Three proposed lower bounds for masses 2, 1 and ∞ and charges −1, −1/2 and 2

In the 3D continuum (ħ = 1), three particles with masses 2, 1 and ∞ and charges −1, −1/2 and 2 have
H = p₁²/4 + p₂²/2 + 1/(2r₁₂) − 2/r₁₃ − 1/r₂₃.
E is the bottom of the spectrum, with particle 3 fixed.
Test these claims.
(a) The state exp(−4r₁₃ − r₂₃) minimizes the rest of H, and any change to it costs energy, so adding its repulsion gives E ≥ −9/2 + (1/2)·0.928.
(b) Particle 1 has at least −4, and screens particle 2's attraction from 1 to 1/2, so E ≥ −4 − 1·(1/2)²/2.
(c) The exact ground state has ⟨1/r₁₂⟩ ≥ 1/(⟨r₁₃⟩ + ⟨r₂₃⟩), and 1s orbitals have ⟨r⟩ = 3/8 and 3/2, so E ≥ −9/2 + (1/2)/(3/8 + 3/2).

Final and intermediate bounds are rounded outwards (lower ones down, upper ones up) unless marked otherwise, with their coefficients rounded in the safe direction. The gap comes from the printed bounds.

1. A trial state. Any state's mean energy bounds E from above. Put r₁₂ = x + y, r₁₃ = x + z, r₂₃ = y + z, with volume r₁₂r₁₃r₂₃ dx dy dz. For the weight exp(−αx − βy − γz), let Π = αβγ. In units of 1/Π³, the overlap (the integral of 1) is 2(α + β + γ)(αβ + αγ + βγ) − 4Π, and the integral of 1/r₁₂ is 2α²β² + (α + β + γ)Π. By parts, ψ = e^(−F) has ⟨p²⟩ = ⟨∇²F⟩/2. Take ψ = exp(−7r₁₃/2 − r₂₃/2).
ψ² has (α, β, γ) = (7, 1, 8), Π = 56 and overlap 2·16·71 − 4·56 = 2048. 1/r₁₂ gives 2·7² + 896 = 994, 1/r₁₃ gives 2·56² + 896 = 7168 and 1/r₂₃ gives 2·8² + 896 = 1024.
Then p₁² gives (7/2)·7168 = 25088 and p₂² gives (1/2)·1024 = 512. The kinetic energy is (1/4)·25088 + (1/2)·512 = 6528 and the net attraction is −(1/2)·994 + 2·7168 + 1024 = 14863.
Multiplying the exponents by λ gives ⟨H⟩ ≤ 3.1875λ² − 7.25732λ. At λ ≈ 1.138, E ≤ −7.25732²/(4·3.1875) ≤ −4.1308.

2. A bound that holds. Without 1/(2r₁₂) the ground state is exp(−4r₁₃ − r₂₃), at −4 − 1/2 = −9/2, and the next level is 3/8 higher. The bare ground state has ⟨r₁₂⟩ = 3/8 + 3/2 − (3·4² + 7·4 + 3·1²)/(2·5³) = 1.559, so by Cauchy–Schwarz 1/(2r₁₂) is at least (1/2)/1.559 times its projector. That lifts this one state and leaves the next level where it is.
E ≥ −9/2 + min((1/2)/1.559, 3/8) ≥ −4.1793.

3. The claims.
(a) comes to −4.036, and is false: the trial state lies at least 0.0948 below it. A small change costs only at second order, and lowers the repulsion at first order. First-order perturbation theory is an upper bound.
(b) comes to −4.125, and is false: the trial state lies at least 0.0058 below it. By Newton's theorem 1/(2r₂₃) is the most that a spherical cloud can repel, so this is an upper bound.
(c) comes to −4.2333 (rounded up). That's true, as E ≥ −4.1793, but the argument fails. Those radii belong to the bare orbitals, and nothing here bounds the exact state's.

Result: −4.1793 ≤ E ≤ −4.1308. The gap is 1.2% of the trial state's total binding, 4.1308.